Exactly solvable pieces for the spin-1 Heisenberg model on a partly diamond-decorated square-octagon lattice, J = (1, 1/3, 1/4)

Spins 1 sit on the infinite square-octagon lattice with each bond of one kind replaced by a bonded pair of sites, each joined to both its ends. Its 2D cell has twelve sites (A1 to A4, B1 to B8), and A3(0,−1) is A3 shifted by (0,−1) cells. Each cell's 22 bonds form three symmetry classes:
class 1, J₁ = 1: A1–B1, A1–B2, A1–B4, A1–B6, A2–B1, A2–B3, A2–B4, A2–B7, A3–B3, A3–B5, A3–B7, A3–B8, A4–B2, A4–B5, A4–B6, A4–B8 (making 12-site groups)
class 2, J₂ = 1/3: B1–B4, B2–B6, B3–B7, B5–B8 (making dimers)
class 3, J₃ = 1/4: A1–A3(0,−1), A2–A4(1,0) (original bonds, making dimers)
H = Σ J Sᵢ·Sⱼ counts each bond once, with ħ = 1. Bound the ground-state energy per site, e.

Decimal bounds are rounded outwards (lower ones down, upper ones up). Gaps and percentages come from the printed numbers.

Let cₖ be the mean of ⟨S·S⟩ over class k. The classes have 4/3, 1/3 and 1/6 bonds per site, so e = (4/3)c₁ + (1/9)c₂ + (1/24)c₃. An operator inequality on a small piece, averaged over its symmetry copies, constrains c₁, c₂ and c₃ in any state. Minimizing e under such constraints gives a lower bound. A piece's sites are numbered as listed, and a sum of spins shares its letter with its quantum number.

Single bonds allow −2 ≤ c₁, c₂, c₃ ≤ 1, so e ≥ −107/36, with the optimum c = (−2, −2, −2).

Stars.
(a) On the three-arm star {B1, A1, A2, B4}, K = S₂+S₃+S₄ and T = S₁+K give S₁·K = (1/2)T(T+1) − (1/2)K(K+1) − 1, with minimum −4 at (K, T) = (3, 2) (next −3 at (2, 1), then −2 at (1, 0)). Its bonds 1–2, 1–3 (class 1) and 1–4 (class 2) give 2c₁ + c₂ ≥ −4, which the last optimum's −6 violates.
(b) On the four-arm star {A1, B1, B2, B4, B6}, K = S₂+S₃+S₄+S₅ and T = S₁+K give S₁·K = (1/2)T(T+1) − (1/2)K(K+1) − 1, with minimum −5 at (K, T) = (4, 3) (next −4 at (3, 2), then −3 at (2, 1)). Its four bonds of class 1 give 4c₁ ≥ −5, which the last optimum's −8 violates.
(c) On the five-arm star {A1, B1, B2, B4, B6, A3(0,−1)}, K = S₂+…+S₆ and T = S₁+K give S₁·K = (1/2)T(T+1) − (1/2)K(K+1) − 1, with minimum −6 at (K, T) = (5, 4) (next −5 at (4, 3), then −4 at (3, 2)). Its bonds 1–2, 1–3, 1–4, 1–5 (class 1) and 1–6 (class 3) give 4c₁ + c₃ ≥ −6, which the last optimum's −10 violates.
By (a), (b) and (c), e = (1/9)(2c₁ + c₂) + (17/72)(4c₁) + (1/24)(4c₁ + c₃) ≥ −4/9 − 85/72 − 1/4 = −15/8, now at c = (−5/4, −3/2, −1).

Simplices.
(d) On the triangle {A2, B1, B4}, T = S₁+S₂+S₃ gives S₁·S₂ + S₁·S₃ + S₂·S₃ = (1/2)T(T+1) − 3, with minimum −3 at T = 0 (next −2 at 1, then 0 at 2). Its bonds 1–2, 1–3 (class 1) and 2–3 (class 2) give 2c₁ + c₂ ≥ −3, which the last optimum's −4 violates.
By (b), (c) and (d), e = (17/72)(4c₁) + (1/24)(4c₁ + c₃) + (1/9)(2c₁ + c₂) ≥ −85/72 − 1/4 − 1/3 = −127/72, now at c = (−5/4, −1/2, −1).

Complete multipartite pieces gain nothing, as c = (−5/4, −1/2, −1) still satisfies the one inequality kept for these pieces: 4c₁ ≥ −6, from equal weights on the square {A1, A2, B1, B4} (opposite corners first).

Pieces with weighted inner bonds.
(e) On the bow tie {A1, B1, B4, B2, B6}, K = S₂+S₃, L = S₄+S₅, M = K+L and T = S₁+M give 2S₁·M + S₄·S₅ + S₂·S₃ = T(T+1) − M(M+1) + (1/2)L(L+1) + (1/2)K(K+1) − 6, with minimum −8 at (K, L, M, T) = (1, 1, 2, 1), (1, 2, 3, 2) and (2, 2, 4, 3) (next −7 at (0, 1, 1, 0) and (0, 2, 2, 1)), up to swapping like groups of sites. Its bonds 1–2, 1–3, 1–4, 1–5 (class 1) and 2–3, 4–5 (class 2), counted with their weights, give 8c₁ + 2c₂ ≥ −8, which the last optimum's −11 violates.
By (b), (c) and (e), e = (13/72)(4c₁) + (1/24)(4c₁ + c₃) + (1/18)(8c₁ + 2c₂) ≥ −65/72 − 1/4 − 4/9 = −115/72, now at c = (−5/4, 1, −1).

Trial states give upper bounds.
Put B1, B2, B3, B4, B5, B6, B7 and B8 down and A1, A2, A3 and A4 up, reversing with each step along the first or second axis. Then 16 of 16, 0 of 4 and 2 of 2 bonds are antiparallel, so c = (−1, 1, −1) and e ≤ −91/72 < −1.2638.
On each antiparallel bond of class 1, with i up and j down, now apply exp(−2iθ SˣᵢSʸⱼ), and write s = sin θ, u = cos θ. These gates commute, and a partner of spin S shortens a site's mean spin by u^(2S). Summing 2S over a site's partners gives m = 8 (A1, A2, A3, A4) and 4 (B1, B2, B3, B4, B5, B6, B7, B8). With g = uᵐ⁻¹, a gated bond's ⟨S·S⟩ is multiplied by gᵢgⱼ + s(gᵢ + gⱼ), and any other's by u^(2S) for each partner that its ends don't share:
  c₁ = −u¹⁰ − su³ − su⁷
  c₂ = 1
  c₃ = −u¹⁶
At s = 0.17, c ≈ (−1.1797, 1, −0.7909) and e ≤ −1.4947.
Or isolate the braced square {A1, A2, B1, B4} and the tailed triangles {A3, B5, B3, B7} and {A4, B8, B2, B6}, repeated in every cell. Rotation-averaged ground states make all other bonds vanish. On {A1, A2, B1, B4}, K = S₁+S₂, L = S₃+S₄ and T = K+L give K·L + (1/3)S₃·S₄ = (1/2)T(T+1) − (1/3)L(L+1) − (1/2)K(K+1) − 2/3, with minimum −17/3 at (K, L, T) = (2, 2, 0). On {A3, B5, B3, B7}, K = S₃+S₄, L = S₂+K and T = S₁+L give S₁·L + (1/3)S₃·S₄ = (1/2)T(T+1) − (1/2)L(L+1) + (1/6)K(K+1) − 5/3, with minimum −11/3 at (K, L, T) = (2, 3, 2). So e ≤ (−17/3 − 2 × 11/3)/12 = −13/12 < −1.0833.

Each row keeps the pieces above it, except in the last column. Gaps run from the exact fractions above to the −1.4947 of the gated state, relative to its magnitude.
pieces added | inequalities kept for these pieces (the strongest for each left side) | e ≥ | gap | e ≥ from these and single bonds
single bonds | 6 | −2.9723 | 99% | −2.9723
stars | 7 | −1.8750 | 25% | −1.8750
simplices | 1 | −1.7639 | 18% | −2.6389
complete multipartite pieces | 1 | −1.7639 | 18% | −2.3056
pieces with weighted inner bonds | 30 | −1.5973 | 6.9% | −1.5973
The last column also rests on:
  8c₁ + 2c₂ + 2c₃ ≥ −10, from weights 2 (1–2, 1–3, 1–4, 1–5, 1–6) and 1 (3–4, 5–6) on the 6-site piece {A1, A3(0,−1), B1, B4, B2, B6}
  for simplices, e = (10/9)c₁ + (1/24)c₃ + (1/9)(2c₁ + c₂) ≥ −20/9 − 1/12 − 1/3 = −95/36
  for complete multipartite pieces, e = (1/9)c₂ + (1/24)c₃ + (1/3)(4c₁) ≥ −2/9 − 1/12 − 2 = −83/36
  for pieces with weighted inner bonds, e = (2/9)(−c₂) + (7/48)(8c₁ + 2c₂) + (1/48)(8c₁ + 2c₂ + 2c₃) ≥ −2/9 − 7/6 − 5/24 = −115/72
Of the inequalities kept in all rows together, 32 aren't printed above, as no bound in the table needs them.

So −1.5973 ≤ e ≤ −1.4947. The gated state leaves slack 0.2812 in (b), 0.4903 in (c) and 0.5624 in (e). Multiplied by 13/72, 1/24 and 1/18, that is 49%, 20% and 30% of the gap of 0.1026 (99% in all, owing to rounding). With e ≤ −1.4947, single bonds and the lettered inequalities force −1.250 ≤ c₁ ≤ −1.108; c₂ ≥ 0.432; c₃ ≥ −1.568. Separable pairs have c₁ ≥ −1, so there are entangled bonds in class 1.